A Delsarte–Yudin test of the 2-element subsets of 14 objects with all antipodes as a ground state of 1/r⁶ on S¹²

N = 182 classical particles lie on the unit sphere in ℝ¹³, and r is the chord between two. The energy E sums 1/r⁶ over all 16471 pairs, and E₀ is its minimum. The candidate is the vectors in ℝ¹⁴ with 2 entries 12 and 12 entries −2, normalized, in the hyperplane of zero sum, together with their negatives.

Bounds are rounded outwards (lower ones down, upper ones up). Unlike other decimals, differences from a bound (also as percentages) use its printed value.

Each has squared length 336. Moving j of the positive entries, in C(2, j) C(12, j) ways, lowers the dot product by 196j, so the inner product of the unit vectors is 1 − (7/12)j. The negatives repeat each count with the opposite sign.

With t = x·y = 1 − r²/2, a pair has f(t) = 1/(2 − 2t)³. The zonal polynomials of S¹² are P₁ = t, P₂ = (13t² − 1)/12, P₃ = (5t³ − t)/4, P₄ = (85t⁴ − 30t² + 1)/56, P₅ = (323t⁵ − 170t³ + 15t)/168, … Decimals are calculated from unrounded values, and then rounded.
t | partners n | f | P₂ | P₃ | P₄ | P₅
−1 | 1 | 1/64 | 1 | −1 | 1 | −1
−5/12 | 24 | 216/4913 | 181/1728 | 95/6912 | −4877/165888 | 70775/5971968
−1/6 | 66 | 27/343 | −23/432 | 31/864 | 43/10368 | −1949/186624
1/6 | 66 | 27/125 | −23/432 | −31/864 | 43/10368 | 1949/186624
5/12 | 24 | 216/343 | 181/1728 | −95/6912 | −4877/165888 | −0.011851
So E/N = ½ Σ n f = 17.818. The candidate's structure factors S_k = 1 + Σ n P_k are S₁ = 0, S₂ = 0, S₃ = 0, S₄ = 1309/1152, S₅ = 0, so it's a 3-design. Any configuration's S_k are sums of squares, and for h = Σ c_k P_k,
2E/N = 182c₀ − h(1) + Σ n (f − h) + Σ_(k≥1) c_k S_k.
A bound needs h ≤ f and c₁, c₂, … ≥ 0.

In an ideal 4-design, the 181 partners would have Σt = −1, Σt² = 13, Σt³ = −1, Σt⁴ = 9/5. Radau quadrature puts them at −1 and the roots of 15t² − 1, that is at −1, −0.2582, 0.2582, with weights 1, 90, 90. Let h touch f nearby. The divided differences of f at −1, −1/4, −1/4, 1/4, 1/4 are
order 0: 1/64, 8/125, 8/125, 8/27, 8/27
order 1: 129/2000, 96/625, 1568/3375, 32/27
order 2: 297/2500, 10496/16875, 4864/3375
order 3: 6793/16875, 1024/625
order 4: 16684/16875
Newton's products expand as
t + 1 = 1 + P₁
(t + 1)(t + 1/4) = 17/52 + (5/4) P₁ + (12/13) P₂
(t + 1)(t + 1/4)² = 37/208 + (61/80) P₁ + (18/13) P₂ + (4/5) P₃
(t + 1)(t + 1/4)²(t − 1/4) = 59/4160 + (11/64) P₁ + (441/884) P₂ + P₃ + (56/85) P₄
So h = 0.20459 + (58208/84375) P₁ + (480782/414375) P₂ + (4096/3125) P₃ + 0.65137 P₄. The slack f − h = (4/16875)(t + 1)(t + 1/4)²(t − 1/4)²(5901 − 9772t + 4171t²)/(1 − t)³ is nonnegative on [−1, 1). Hence E₀/N ≥ (182c₀ − h(1))/2 ≈ (182 × 0.20459 − 867631/216000)/2, and
16.60 ≤ E₀/N ≤ 17.82.

These bounds differ by 1.22, which is 22% of the 5.51 saved over random positions. Of the slack, 6.4% comes from t = −5/12, 3.1% from t = −1/6, 6.9% from t = 1/6, 53.0% from t = 5/12 and 30.6% from S₄. The candidate is not a ground state: numerical descent reaches a verified E/N ≤ 16.92, which is below the candidate's E/N by 0.898, or 74% of the gap. So 16.60 ≤ E₀/N ≤ 16.92.

Lower degrees give 11.1 (degree 1, contacts at −0.006), 13.0 (degree 2, contacts at −1, 0.067) and 16.2 (degree 3, contacts at −0.305, 0.234).